Stretching zero-point energy of (E)-prop-2-en-1-imine

Consider the 8 bonds of (E)-prop-2-en-1-imine (SMILES [H]/N=C/C=C), with the dihedral N–C–C–C near 180°, leaving out all other motion: 1 is C–C (1.466 Å, a = 1.84 Å⁻¹); 2 is C–C (1.341 Å, a = 1.84 Å⁻¹); 3 is C–N (1.277 Å, a = 2.04 Å⁻¹); 4 is N–H (1.026 Å, a = 2.19 Å⁻¹); 5 is C–H (1.109 Å, a = 1.98 Å⁻¹); 6 is C–H (1.095 Å, a = 1.91 Å⁻¹); 7 is C–H (1.095 Å, a = 1.92 Å⁻¹); 8 is C–H (1.093 Å, a = 1.91 Å⁻¹). With Δrᵢ a bond's extension and aᵢ its Morse parameter, let xᵢ = aᵢΔrᵢ ∈ ℝ, pᵢ = −i∂/∂xᵢ and yᵢ = 1 − exp(−xᵢ). Wilson's kinetic matrix and B3LYP/def2-SVP force constants, rounded and without couplings under 0.4%, give symmetric matrices g and f. In cm⁻¹, H = p·gp + y·fy, with

p·gp = 9.51(p₁² + p₂²) + 10.9p₃² + 86p₄² + 71.1p₅² + 66.1(p₆² + p₈²) + 66.8p₇² − 5.2(p₁p₂ + p₂p₆ + p₂p₇ + p₂p₈) − 5.5p₁p₃ − 4.3p₁p₅ − 4.2p₁p₆ − 3.8p₃p₄ − 6.3p₃p₅ − 4.7p₇p₈,
y·fy = 39400y₁² + 71800y₂² + 68900y₃² + 35000y₄² + 31900y₅² + 38200y₆² + 37800y₇² + 38900y₈² + 6300y₁y₂ + 10000y₁y₃ + 960y₁y₅ + 580y₁y₆ − 1800y₂y₃ + 860y₂y₆ + 1200y₂y₇ + 790y₂y₈ − 500y₃y₄ + 3700y₃y₅ + 430y₄y₅.

Bound its lowest eigenvalue E. All claims are about this model, not about experiment.

Bounds, including any figure marked "at least", are rounded outwards (lower ones down, upper ones up); within lower bounds, ε and d·η/2 are rounded up, and the bonds' energies down. The percentages below come from the printed numbers.

Uncoupled, each bond would be a Morse oscillator with energy √(gᵢᵢfᵢᵢ) − gᵢᵢ/4, in all 609.745 + 823.951 + 863.883 + 1713.435 + 1488.243 + 1572.506 + 1572.337 + 1586.999 = 10231.099. Since |2gᵢⱼpᵢpⱼ| ≤ ε(gᵢᵢpᵢ² + gⱼⱼpⱼ²) for ε = |gᵢⱼ|/√(gᵢᵢgⱼⱼ), and likewise for f, paying for the cross terms leaves the shares (0.288, 0.414, 0.552, 0.937, 0.803, 0.812, 0.86, 0.86) of the gᵢᵢ and (0.822, 0.898, 0.845, 0.987, 0.939, 0.983, 0.988, 0.992) of the fᵢᵢ. So E ≥ 297.14 + 502.85 + 590.35 + 1648.29 + 1293.46 + 1406.25 + 1450.38 + 1466.87 = 8655.59, and with one quantum in bond 1 the next level is at least 9245.78.

Completing a square with any vector field F(x) gives p·gp ≥ div F − F·g⁻¹F. Take F = N(y − η) for a matrix N with diagonal d, so that div F = Σdᵢ(1 − yᵢ), and put η = f⁻¹d/2. What remains is a quadratic form, and

E ≥ tr N − d·η/2 whenever f − Nᵀg⁻¹N ⪰ 0.

For N = diag(356.5, 532.3, 656.2, 1691.3, 1397.8, 1457.6, 1488.5, 1500.5) that matrix has the pivots 23200, 37300, 23900, 1240, 2510, 3110, 2920, 5.26, and E ≥ 9080.7 − 81.06. The choice N = √(gf) makes the matrix vanish. Its trace is half the sum of the harmonic frequencies 1075.6, 1651.1, 1725.8, 3011.8, 3141.3, 3184.5, 3250.6, 3473.1, which before their rounding is at least 10256.98. It has d = (581.56, 810.12, 851.15, 1734.61, 1502.85, 1587.15, 1587.49, 1602.06) and η = (0.00587, 0.00504, 0.00529, 0.0247, 0.0230, 0.0207, 0.0209, 0.0205), whose unrounded values give d·η/2 ≤ 94.15.

From above, take the product of exp(−bᵢ(1 − mᵢ)xᵢ + bᵢyᵢ), with b = (64.37, 86.89, 79.51, 20.17, 21.18, 24.04, 23.79, 24.26) and means ⟨y⟩ = m = (0.00624, 0.00514, 0.00537, 0.0247, 0.023, 0.0207, 0.0209, 0.0206). Its energy is 5069.06 (kinetic) + 5069.20 (variances) + 94.67 (m·fm). Ritz's method multiplies it by polynomials in y. Each distance below is to the best opposite bound, 10162.83 or 10163.08, relative to the anharmonic correction 94.15.

method | bound | distance | time
N diagonal | ≥ 8999.64 | 1240% | 30 ms
N on bonds that meet (28 entries) | ≥ 10125.3 | 40% | 70 ms
N full (64 entries) | ≥ 10162.83 | 0.27% | 30 ms
degree 0 (1 function) | ≤ 10233.0 | 75% | 60 ms
degree 2 (45 functions) | ≤ 10166.5 | 3.9% | 60 ms
degree 4 (495 functions) | ≤ 10163.24 | 0.44% | 100 ms
degree 6 (3003 functions) | ≤ 10163.08 | 0.27% | 300 ms

Temple's inequality cannot start, since 9245.78 is 917 below the trial energy. So 10162.83 ≤ E ≤ 10163.08 for (E)-prop-2-en-1-imine, and the uncoupled value is too high by at least 68.

Forcing some entries of N to zero, and maximizing its trace again, shows what the 5 kinds of pair with the largest |NᵢⱼNⱼᵢ| are worth; the loss is the fall in the lower bound. Couplings are relative to the geometric mean of the diagonal, and the correlation of the y's is the Ritz state's.

pairs | bonds | in g | in f | correlation | loss
(1,2) | C–C, C–C | −0.273 | 0.059 | −0.173 | 150
(1,3) | C–C, C–N | −0.270 | 0.096 | −0.187 | 130
(2,6) | C–C, C–H | −0.104 | 0.008 | −0.054 | 100
(2,8) | C–C, C–H | −0.104 | 0.007 | −0.054 | 98
(2,7) | C–C, C–H | −0.103 | 0.012 | −0.056 | 93

For other masses, recalculate the full N, and the Ritz value at degree 6 with b and m adapted to the new g. A deuteron on bond 4 makes g₄₄ = 45.92 and 9704.88 ≤ E ≤ 9705.13. A deuteron on bond 5 makes g₅₅ = 38.34 and 9765.70 ≤ E ≤ 9765.97. A deuteron on bond 6 makes g₆₆ = 35.61 and 9743.49 ≤ E ≤ 9743.76. A deuteron on bond 7 makes g₇₇ = 35.99 and 9745.24 ≤ E ≤ 9745.49. A deuteron on bond 8 makes g₈₈ = 35.61 and 9741.28 ≤ E ≤ 9741.54. In this model deuterium therefore prefers bond 4 (N–H), by at least 36 cm⁻¹.

Gaps and ratios use the printed bounds unless stated. Intermediate decimals and uncertified values are each rounded from full precision. The final lower bound is that of the full N, kept to eight decimals.